From DQ towards DQG, one inequality at a time: thiophosgene (CSCl₂), (10e, 8o)

The model geometry is planar C2v, with these bond lengths in Å: each C–Cl 1.73; C–S 1.60. Angle: Cl1–C–Cl2 111°. H is the Coulomb Hamiltonian of 10 electrons in the 8 natural orbitals of a ¹A₁ CASSCF/def2-SVP solution, with 23 inner orbitals (11 a₁, 2 a₂, 2 b₁, 8 b₂) kept full. This finite model is defined by its integrals in double precision, and its lower bounds say nothing about the continuum.

Orbitals (C2v labels; main atomic weights):
1 (a₁): σ(C–S); S 3p 50%, S 3s 26%
2 (b₁): π(C–Cl); Cl 3p 91%, C 2p 9%
3 (b₂): σ(C–Cl); Cl 3p 62%, C 2p 37%
4 (a₁): σ(C–Cl); Cl 3p 54%, C 2s 25%
5 (b₁): π(C–S); S 3p 59%, C 2p 39%
6 (b₁): π*(C–S); C 2p 52%, S 3p 40%
7 (a₁): σ*(C–Cl); Cl 3p 44%, C 2s 29%
8 (b₂): σ*(C–Cl); C 2p 48%, Cl 3p 34%

The determinant Φ with occupations |22222000⟩ lies at −1353.9000 hartree. E is H's lowest singlet eigenvalue, in millihartree (mEh) from there, and −E will be called the correlation energy. Starting from the DQ lower bound, how much does each short violated inequality of type G buy?

Energy bounds are rounded outwards (lower ones down, upper ones up). The gaps and percentages that follow come from the printed numbers.

⟨H⟩ is linear in the one- and two-electron density matrices (the moments), so its minimum under conditions that every state obeys is a lower bound, here certified in interval arithmetic. The minimizing moments are called the optimum. With annihilators a, occupations n = a†a and their total N, ⟨B†B⟩ ≥ 0 for any linear combination B of monomials aa (D), a†a† (Q) or a†a (G). The moments are spin-invariant, and obey the sum rules ⟨X(N − 10)⟩ = ⟨XS_z⟩ = 0 for X = 1 or a†a.

Full CI (326 ¹A₁ functions) gives a state Ψ with the leading weights |22222000⟩ 0.924, |22220200⟩ 0.040, |22112011⟩ 0.0095, |22202020⟩ 0.0048, |22022002⟩ 0.0039, |22211110⟩ 0.0033 and occupations 1.996, 1.994, 1.972, 1.971, 1.911, 0.098, 0.032, 0.025. Ψ proves E ≤ −81.15 and is numerically exact, so a lower bound's gap to that is its own slack. DQ gives E ≥ −323.0, a gap of 298% of the correlation energy, and DQG gives E ≥ −86.98 (7.2%, in 0.1 s). Each step below finds a few monomials that expose a violation in the last optimum, imposes the condition on all their combinations (a small block of its matrix), and minimizes again. Progress is given as a share of the way from DQ to DQG. Moments are uncertified, and those of the DQ optimum include the occupations 1.993, 1.934, 1.838, 1.842, 1.873, 0.199, 0.159, 0.162.

Step 1. The optimum violates G on orbitals 3, 4 [σ(C–Cl)] and 7, 8 [σ*(C–Cl)]. Take B₁ = a†₈↓a₃↓, B₂ = a†₃↑a₈↑ and B₃ = a†₄↓a₇↓.
rounded mean of | Ψ | DQ
B₁†B₁ = n₃↓(1−n₈↓) = n₃↓ − n₃↓n₈↓ | 0.983 | 0.919
B₂†B₂ = (1−n₃↑)n₈↑ = n₈↑ − n₃↑n₈↑ | 0.010 | 0.081
B₃†B₃ = (1−n₄↓)n₇↓ = n₇↓ − n₄↓n₇↓ | 0.011 | 0.079
B₁†B₂ = a†₃↓a₈↓a†₃↑a₈↑ = a†₃↑a†₃↓a₈↓a₈↑ | −0.065 | −0.289
B₁†B₃ = a†₃↓a₈↓a†₄↓a₇↓ = −a†₃↓a†₄↓a₈↓a₇↓ | 0.020 | 0.271
B₂†B₃ = a†₈↑a₃↑a†₄↓a₇↓ = −a†₄↓a†₈↑a₇↓a₃↑ | −0.005 | −0.001
For B = B₁ + 2B₂ − 2B₃, the last column gives ⟨B†B⟩ = 0.919 + 4×0.081 + 4×0.079 − 4×0.289 − 4×0.271 + 8×0.001 = −0.673, against 0.767 in Ψ. Then E ≥ −306.5, up by 16.5, and 7.0% of the way.

Step 2. The optimum violates G on orbitals 3, 4 [σ(C–Cl)] and 7, 8 [σ*(C–Cl)]. Take B₁ = a†₇↓a₄↓, B₂ = a†₈↓a₃↓ and B₃ = a†₄↑a₇↑.
rounded mean of | Ψ | after step 1
B₁†B₁ = n₄↓(1−n₇↓) = n₄↓ − n₄↓n₇↓ | 0.981 | 0.924
B₂†B₂ = n₃↓(1−n₈↓) = n₃↓ − n₃↓n₈↓ | 0.983 | 0.923
B₃†B₃ = (1−n₄↑)n₇↑ = n₇↑ − n₄↑n₇↑ | 0.011 | 0.075
B₁†B₂ = a†₄↓a₇↓a†₈↓a₃↓ = −a†₄↓a†₈↓a₇↓a₃↓ | −0.010 | −0.006
B₁†B₃ = a†₄↓a₇↓a†₄↑a₇↑ = a†₄↑a†₄↓a₇↓a₇↑ | −0.072 | −0.248
B₂†B₃ = a†₃↓a₈↓a†₄↑a₇↑ = −a†₃↓a†₄↑a₈↓a₇↑ | 0.057 | 0.241
For B = B₁ − B₂ + 3B₃, the last column gives ⟨B†B⟩ = 0.924 + 0.923 + 9×0.075 + 2×0.006 − 6×0.248 − 6×0.241 = −0.400, against 1.309 in Ψ. Then E ≥ −298.4, up by 8.1, and 10% of the way.

Step 3. The optimum violates G on orbitals 6 [π*(C–S)] and 7 [σ*(C–Cl)]. For B = a†₆↑a₇↓, B†B = (1−n₆↑)n₇↓ = n₇↓ − n₆↑n₇↓ has the mean 0.013 in Ψ, but −0.037 in that optimum. Then E ≥ −295.0, up by 3.4, and 12% of the way.

Step 4. The optimum violates G on orbitals 4 [σ(C–Cl)], 5 [π(C–S)], 6 [π*(C–S)] and 7 [σ*(C–Cl)]. Take B₁ = a†₆↑a₅↑, B₂ = a†₅↓a₆↓ and B₃ = a†₄↑a₇↑.
rounded mean of | Ψ | after step 3
B₁†B₁ = n₅↑(1−n₆↑) = n₅↑ − n₅↑n₆↑ | 0.950 | 0.870
B₂†B₂ = (1−n₅↓)n₆↓ = n₆↓ − n₅↓n₆↓ | 0.044 | 0.088
B₃†B₃ = (1−n₄↑)n₇↑ = n₇↑ − n₄↑n₇↑ | 0.011 | 0.074
B₁†B₂ = a†₅↑a₆↑a†₅↓a₆↓ = a†₅↑a†₅↓a₆↓a₆↑ | −0.197 | −0.223
B₁†B₃ = a†₅↑a₆↑a†₄↑a₇↑ = −a†₄↑a†₅↑a₇↑a₆↑ | 0.010 | 0.207
B₂†B₃ = a†₆↓a₅↓a†₄↑a₇↑ = −a†₄↑a†₆↓a₇↑a₅↓ | −0.004 | 0.028
For B = B₁ + 2B₂ − 2B₃, the last column gives ⟨B†B⟩ = 0.870 + 4×0.088 + 4×0.074 − 4×0.223 − 4×0.207 − 8×0.028 = −0.426, against 0.374 in Ψ. Then E ≥ −292.1, up by 2.9, and 13% of the way.

Step 5. The optimum violates G on orbitals 6 [π*(C–S)] and 8 [σ*(C–Cl)]. For B = a†₆↑a₈↓, B†B = (1−n₆↑)n₈↓ = n₈↓ − n₆↑n₈↓ has the mean 0.010 in Ψ, but −0.030 in that optimum. Then E ≥ −289.5, up by 2.6, and 14% of the way.

Step 6. The optimum violates G on orbitals 7, 8 [σ*(C–Cl)]. Take B₁ = a†₈↓a₇↓ and B₂ = a†₇↑a₈↑.
rounded mean of | Ψ | after step 5
B₁†B₁ = n₇↓(1−n₈↓) = n₇↓ − n₇↓n₈↓ | 0.015 | 0.000
B₂†B₂ = (1−n₇↑)n₈↑ = n₈↑ − n₇↑n₈↑ | 0.012 | −0.007
B₁†B₂ = a†₇↓a₈↓a†₇↑a₈↑ = a†₇↑a†₇↓a₈↓a₈↑ | 0.005 | −0.026
The last column's −0.007 for B₂ is already impossible, and the cross term makes it worse. For B = B₁ + B₂, ⟨B†B⟩ = 0.000 − 0.007 − 2×0.026 = −0.059, against 0.037 in Ψ. Then E ≥ −288.6, up by 0.9, and 15% of the way.

Step 7. The optimum violates G on orbitals 3 [σ(C–Cl)], 5 [π(C–S)], 6 [π*(C–S)] and 8 [σ*(C–Cl)]. Take B₁ = a†₆↑a₅↑, B₂ = a†₅↓a₆↓ and B₃ = a†₃↑a₈↑.
rounded mean of | Ψ | after step 6
B₁†B₁ = n₅↑(1−n₆↑) = n₅↑ − n₅↑n₆↑ | 0.950 | 0.878
B₂†B₂ = (1−n₅↓)n₆↓ = n₆↓ − n₅↓n₆↓ | 0.044 | 0.083
B₃†B₃ = (1−n₃↑)n₈↑ = n₈↑ − n₃↑n₈↑ | 0.010 | 0.070
B₁†B₂ = a†₅↑a₆↑a†₅↓a₆↓ = a†₅↑a†₅↓a₆↓a₆↑ | −0.197 | −0.189
B₁†B₃ = a†₅↑a₆↑a†₃↑a₈↑ = −a†₃↑a†₅↑a₈↑a₆↑ | −0.015 | −0.215
B₂†B₃ = a†₆↓a₅↓a†₃↑a₈↑ = −a†₃↑a†₆↓a₈↑a₅↓ | 0.005 | −0.028
For B = B₁ + 2B₂ + 2B₃, the last column gives ⟨B†B⟩ = 0.878 + 4×0.083 + 4×0.070 − 4×0.189 − 4×0.215 − 8×0.028 = −0.350, against 0.358 in Ψ. Then E ≥ −286.3, up by 2.3, and 16% of the way.

Step 8. The optimum violates G on orbitals 3, 4 [σ(C–Cl)], 5 [π(C–S)], 6 [π*(C–S)] and 7, 8 [σ*(C–Cl)]. Take B₁ = a†₈↓a₃↓, B₂ = a†₄↑a₇↑ and B₃ = a†₅↑a₆↑.
rounded mean of | Ψ | after step 7
B₁†B₁ = n₃↓(1−n₈↓) = n₃↓ − n₃↓n₈↓ | 0.983 | 0.923
B₂†B₂ = (1−n₄↑)n₇↑ = n₇↑ − n₄↑n₇↑ | 0.011 | 0.072
B₃†B₃ = (1−n₅↑)n₆↑ = n₆↑ − n₅↑n₆↑ | 0.044 | 0.071
B₁†B₂ = a†₃↓a₈↓a†₄↑a₇↑ = −a†₃↓a†₄↑a₈↓a₇↑ | 0.057 | 0.208
B₁†B₃ = a†₃↓a₈↓a†₅↑a₆↑ = −a†₃↓a†₅↑a₈↓a₆↑ | −0.028 | −0.201
B₂†B₃ = a†₇↑a₄↑a†₅↑a₆↑ = −a†₅↑a†₇↑a₆↑a₄↑ | −0.010 | 0.019
For B = B₁ − 2B₂ + 2B₃, the last column gives ⟨B†B⟩ = 0.923 + 4×0.072 + 4×0.071 − 4×0.208 − 4×0.201 − 8×0.019 = −0.293, against 0.943 in Ψ. Then E ≥ −284.4, up by 1.9, and 16% of the way.

Step 9. The optimum violates G on orbitals 3, 4 [σ(C–Cl)], 5 [π(C–S)], 6 [π*(C–S)] and 7, 8 [σ*(C–Cl)]. Take B₁ = a†₇↓a₄↓, B₂ = a†₅↑a₆↑ and B₃ = a†₃↑a₈↑.
rounded mean of | Ψ | after step 8
B₁†B₁ = n₄↓(1−n₇↓) = n₄↓ − n₄↓n₇↓ | 0.981 | 0.916
B₂†B₂ = (1−n₅↑)n₆↑ = n₆↑ − n₅↑n₆↑ | 0.044 | 0.072
B₃†B₃ = (1−n₃↑)n₈↑ = n₈↑ − n₃↑n₈↑ | 0.010 | 0.066
B₁†B₂ = a†₄↓a₇↓a†₅↑a₆↑ = −a†₄↓a†₅↑a₇↓a₆↑ | 0.033 | 0.211
B₁†B₃ = a†₄↓a₇↓a†₃↑a₈↑ = −a†₃↑a†₄↓a₈↑a₇↓ | 0.057 | 0.200
B₂†B₃ = a†₆↑a₅↑a†₃↑a₈↑ = −a†₃↑a†₆↑a₈↑a₅↑ | 0.009 | −0.011
For B = B₁ − 2B₂ − 2B₃, the last column gives ⟨B†B⟩ = 0.916 + 4×0.072 + 4×0.066 − 4×0.211 − 4×0.200 − 8×0.011 = −0.264, against 0.909 in Ψ. Then E ≥ −282.8, up by 1.6, and 17% of the way.

Step 10. The optimum violates G on orbitals 1 [σ(C–S)], 6 [π*(C–S)] and 7 [σ*(C–Cl)]. Take B₁ = a†₁↑a₆↓ and B₂ = a†₆↑a₇↓.
rounded mean of | Ψ | after step 9
B₁†B₁ = (1−n₁↑)n₆↓ = n₆↓ − n₁↑n₆↓ | 0.002 | 0.004
B₂†B₂ = (1−n₆↑)n₇↓ = n₇↓ − n₆↑n₇↓ | 0.013 | 0.000
B₁†B₂ = a†₆↓a₁↑a†₆↑a₇↓ = −a†₆↑a†₆↓a₇↓a₁↑ | 0.000 | 0.017
In the last column B₂ has a mean square of about zero, which by Cauchy–Schwarz leaves no room for such a cross term. For B = B₁ − B₂, ⟨B†B⟩ = 0.004 + 0.000 − 2×0.017 = −0.030, against 0.015 in Ψ. Then E ≥ −282.3, up by 0.5, and 17% of the way.

Some later steps, taken in the same way:
step | type | the block's lowest eigenvalue | E ≥ | of the way | gap over −E
15 | G | −0.012 | −278.0 | 19% | 243%
20 | G | −0.013 | −276.3 | 20% | 240%
30 | G | −0.0059 | −270.9 | 22% | 234%
40 | G | −0.0075 | −268.3 | 23% | 231%

At step 10, withdrawing the block of step 1, 2, 3, 4, 5, 6, 7, 8, 9 or 10 would cost 15.4, 6.8, under 0.1, 5.8, 2.1, 1.3, 2.6, 2.0, 1.7 or 0.5 mEh. After step 40, the whole matrix still has an eigenvalue of −0.66 in G.